Quantum bond vibrations in a C₁₆H₁₄⁺ skeleton with two six-membered rings

In a Su–Schrieffer–Heeger model without Coulomb terms, 15 π electrons in all, each of spin ½, move on 16 carbon atoms, bonded along 1–2–3–4–5–6–7–8–9–10–11–12–7, 5–16–15–14–13–6. The one-electron matrix h has −t on each of the 17 bonds, and each t is the coordinate of its own untruncated oscillator, with the potential (t − 1)²/κ and the quantum ω. In units of an unstrained bond's hopping, κ = 0.4 and ω = 0.2. Enclose the ground energy E, counted from the free oscillators' zero-point energy.

Bounds are rounded outwards (lower ones down, upper ones up), and both terms of a bond's energy are rounded so as to lower it. The tables' gaps come from the printed numbers.

At t = 1, det(x + h) = (x − 1)(x + 1)(x¹⁴ − 16x¹² + 99x¹⁰ − 303x⁸ + 486x⁶ − 396x⁴ + 143x² − 16). The occupied Hückel levels are −2.346, −1.966, −1.653, −1.319, −1.170, −1.000, −0.771, −0.441, the last singly, which give −20.891. A Lewis structure that doubles 1–2, 3–4, 5–16, 6–13, 7–12, 8–9, 10–11, at t = 1.4, gives E ≤ −7·2.4 = −16.8.

At any geometry the electrons' energy is at least −tr|X| − μ, with X = h − μ, and tr|X| ≤ tr(A + XA⁻¹X)/2 for every matrix A > 0. That is quadratic in the t's, so H lies above a set of softened harmonic oscillators. For μ = 0 and a diagonal A, each atom adds −A/2. A bond gains −ct², with c the mean of 1/A on its two atoms, and its ground energy is −c/(1 − κc) + (ω/2)(√(1 − κc) − 1).
A = 1.9, as in McClelland's bound, gives E ≥ −16·0.95 − 17(0.6667 + 0.0112) = −26.7243. Better, take A = 1.4 on the one atom with one bond, 1.8 on the twelve atoms with two bonds and 2.2 on the three atoms with three bonds:
one bond of type 1–2: c = 40/63, 1 − κc = 47/63, energy −0.8511 − 0.0137
nine bonds of type 2–2: c = 5/9, 1 − κc = 7/9, energy −0.7143 − 0.0119
five bonds of type 2–3: c = 50/99, 1 − κc = 79/99, energy −0.633 − 0.0107
two bonds of type 3–3: c = 5/11, 1 − κc = 9/11, energy −0.5556 − 0.0096
So E ≥ −(1·1.4 + 12·1.8 + 3·2.2)/2 − 1·0.8648 − 9·0.7262 − 5·0.6437 − 2·0.5652 = −26.5495.

From above, relaxing the bonds to t = 1 + κp, with p the bond order, moves the levels to −2.88, −2.46, −2.08, −1.63, −1.47, −1.27, −0.99, −0.57, at an elastic cost of 2.621. From the unrounded levels, that determinant gives E ≤ −23.508, and mixing in states with one phonon and one electron–hole pair gives E ≤ −23.579 (20 ms). The tables give upper minus lower bound relative to the upper bound's gain over Hückel, here 2.688. The choice A = |X|, with μ at the Fermi level, makes the inequality exact at one geometry, but here μ lies on the half-filled level, so |X| is singular. The first two rows are worked above, and the last bound is a separate certificate with a full matrix A.
A | E ≥ | gap
a number | −26.7243 | 117%
by number of bonds | −26.5495 | 111%
optimized (10 ms) | −23.988 | 15%

The optimized A leaves frequencies of 0.60 to 0.89 times ω. Against the determinant it loses 0.480, 27% of that in the potential's minimum and 73% in zero-point energy, while the phonon admixture gains 0.071. Uncertified:
bonds | relaxed t | mean t in the lower bound
1–2 | 1.31 | 1.32
2–3 | 1.22 | 1.21
3–4 | 1.26 | 1.27
4–5 | 1.22 | 1.20
5–6 | 1.19 | 1.20
5–16 | 1.22 | 1.22
6–7 | 1.16 | 1.16
6–13 | 1.25 | 1.24
7–8, 7–12 | 1.24 | 1.23
8–9, 11–12, 13–14 | 1.27 | 1.27
9–10, 10–11 | 1.26 | 1.26
14–15 | 1.24 | 1.24
15–16 | 1.29 | 1.28

one change | range of relaxed t | E ≥, optimized A | E ≤ | gap
ω = 0.03 | as above | −23.647 | −23.520 | 4.8%
ω = 0.3 | as above | −24.156 | −23.609 | 20%
ω = 0.5 | as above | −24.465 | −23.662 | 29%
ω = 1 | as above | −25.154 | −23.765 | 48%
κ = 0.1 | 1.04 to 1.08 | −21.719 | −21.565 | 23%
κ = 0.2 | 1.08 to 1.15 | −22.486 | −22.238 | 18%
κ = 0.3 | 1.12 to 1.23 | −23.241 | −22.909 | 16%
κ = 1.2 | 1.46 to 2.00 | −29.855 | −28.921 | 12%
κ = 1.5 | 1.57 to 2.28 | −32.040 | −30.922 | 11%